Ground state of a quantum tree with six Dirichlet ends

The wires are AB, BC, BD, CE, CF, FG, FI, HJ, JL, JM, CO, GO, GO, HO of length 1; EH, JK, LN, EO, LO of length 2. On each, the Hamiltonian is −d²/dx². At an end marked O, ψ = 0. At the vertices A to N, ψ is continuous and its outgoing slopes add up to zero. Bound the lowest level λ₁.

Bounds are rounded outwards (lower ones down, upper ones up), and the tabulated energies are rounded up. Gaps come from the printed bounds.

The total length is 24, and cutting AB, BC, BD, FI, JK, JM or LN would isolate a part from O, so rearrangement onto an interval with one free end gives λ₁ ≥ π²/2304 ≥ 0.00428.

The torsion function w solves −w″ = 1. Its vertex values, named after the vertices, obey Σ(own − neighbour's)/ℓ = Σℓ/2, summed over a vertex's wires, of lengths ℓ:

2A − 2B = 1
−2A + 6B − 2C − 2D = 3
−B + 4C − E − F = 2
−2B + 2D = 1
−2C + 4E − H = 5
−2C + 6F − 2G − 2I = 3
−2F + 6G = 3
−E + 5H − 2J = 4
−2F + 2I = 1
−2H + 7J − K − 2L − 2M = 5
−J + K = 2
−2J + 4L − N = 5
−2J + 2M = 1
−L + N = 2

So (A, B, C, D, E, F, G, H, I, J, K, L, M, N) = (1816, 1695, 1090, 1816, 1164, 1017, 460, 1266, 1138, 2099, 2583, 1964, 2220, 2448)/242.

wire | ℓ | w, with x from the first end | maximum | ∫w | ∫w²
AB | 1 | 908/121 − x²/2 | 7.504 at A | 7.337 | 53.861
BC | 1 | 1695/242 − 2x − x²/2 | 7.004 at B | 5.837 | 34.598
BD | 1 | 1695/242 + x − x²/2 | 7.504 at D | 7.337 | 53.861
CE | 1 | 545/121 + 195x/242 − x²/2 | 4.829 at x = 195/242 | 4.740 | 22.480
CF | 1 | 545/121 + 24x/121 − x²/2 | 4.524 at x = 24/121 | 4.437 | 19.693
EH | 2 | 582/121 + 293x/242 − x²/2 | 5.543 at x = 293/242 | 10.708 | 57.405
FG | 1 | 1017/242 − 218x/121 − x²/2 | 4.202 at F | 3.135 | 10.271
FI | 1 | 1017/242 + x − x²/2 | 4.702 at I | 4.536 | 20.596
HJ | 1 | 633/121 + 477x/121 − x²/2 | 8.674 at J | 7.036 | 50.491
JK | 2 | 2099/242 + 2x − x²/2 | 10.674 at K | 20.014 | 200.987
JL | 1 | 2099/242 − 7x/121 − x²/2 | 8.674 at J | 8.478 | 71.903
JM | 1 | 2099/242 + x − x²/2 | 9.174 at M | 9.007 | 81.146
LN | 2 | 982/121 + 2x − x²/2 | 10.12 at N | 18.898 | 179.280
CO | 1 | 545/121 − 969x/242 − x²/2 | 4.504 at C | 2.335 | 7.146
EO | 2 | 582/121 − 170x/121 − x²/2 | 4.810 at E | 5.477 | 18.897
GO | 1 | 230/121 − 339x/242 − x²/2 | 1.901 at G | 1.034 | 1.371
GO | 1 | 230/121 − 339x/242 − x²/2 | 1.901 at G | 1.034 | 1.371
HO | 1 | 633/121 − 1145x/242 − x²/2 | 5.231 at H | 2.699 | 9.567
LO | 2 | 982/121 − 370x/121 − x²/2 | 8.116 at L | 8.782 | 49.587

For a positive function, the least value of −w″/w is a lower bound (Barta), so λ₁ ≥ 1/max w ≥ 0.09368. As a trial state, w gives λ₁ ≤ ∫w/∫w² ≈ 132.86/944.51, at most 0.1407.

Grounding one more vertex (ψ = 0 there) gives a lowest level of at most λ₂. The new torsion function peaks at 10.49 for A, 10.39 for B, 132/13 for C, 10.49 for D, 135/14 for E, 10.48 for F, 361/34 for G, 15/2 for H, 10.58 for I, 7.017 for J, 7.586 for K, 101/14 for L, 7.234 for M and 8.317 for N. With J grounded it has A = 1249/178, B = 580/89, C = 715/178, D = 1249/178, E = 324/89, F = 348/89, G = 321/178, H = 136/89, I = 785/178, K = 2, L = 7/3, M = 1/2, N = 13/3 and peaks at A and at D, so Barta gives λ₂ ≥ 0.142.

The energy of w is 132.86/944.51 ≈ 0.14067, and its variance is 24/944.51 − 0.14067² ≈ 0.00562. Temple's bound is 0.14067 − 0.00562/(0.142 − 0.14067), which leaves nothing. Each further step solves −v″ = w and replaces w by v. The table gives its energy and variance, and Temple's bound both with λ₂ ≥ 0.142 and with λ₂ ≥ 0.205, which an exact count of levels proves.

step | upper | variance | lower, with 0.142 | with 0.205 | smaller gap/upper | time so far
1 | 0.1407 | 0.00562 | no bound | 0.0532 | 62% | <1 ms
2 | 0.13006 | 0.000423 | 0.0946 | 0.1244 | 4.4% | 4 ms
3 | 0.1272 | 0.000137 | 0.1179 | 0.1254 | 1.4% | 6 ms
4 | 0.126111 | 5.11×10⁻⁵ | 0.12289 | 0.12546 | 0.52% | 9 ms

With the bound on λ₂ at 1.63 times the last energy, this converges slowly. On a wire of length ℓ, a solution of energy k² is fixed by its end values, which allows an exact count. The number of levels below k² is Σ⌊kℓ/π⌋ plus the number of negative Gaussian pivots of the vertex matrix with diagonal Σ cot kℓ and off-diagonals −1/sin kℓ.

Here every kℓ is below π, so only the pivots count.

k | pivots, A to N | count
0.3542 | 2.70, 5.04, 9.17, 0.757, 3.78, 6.43, 6.82, 5.90, 1.15, 7.86, 0.866, 3.61, 0.716, 0.00014 | 0
0.3543 | 2.70, 5.04, 9.16, 0.757, 3.77, 6.43, 6.82, 5.90, 1.15, 7.85, 0.866, 3.61, 0.716, −0.0011 | 1

The count alone gives 0.125457 ≤ λ₁ ≤ 0.125529. The iteration's best lower bound is sharper, so in all 0.12546 ≤ λ₁ ≤ 0.125529.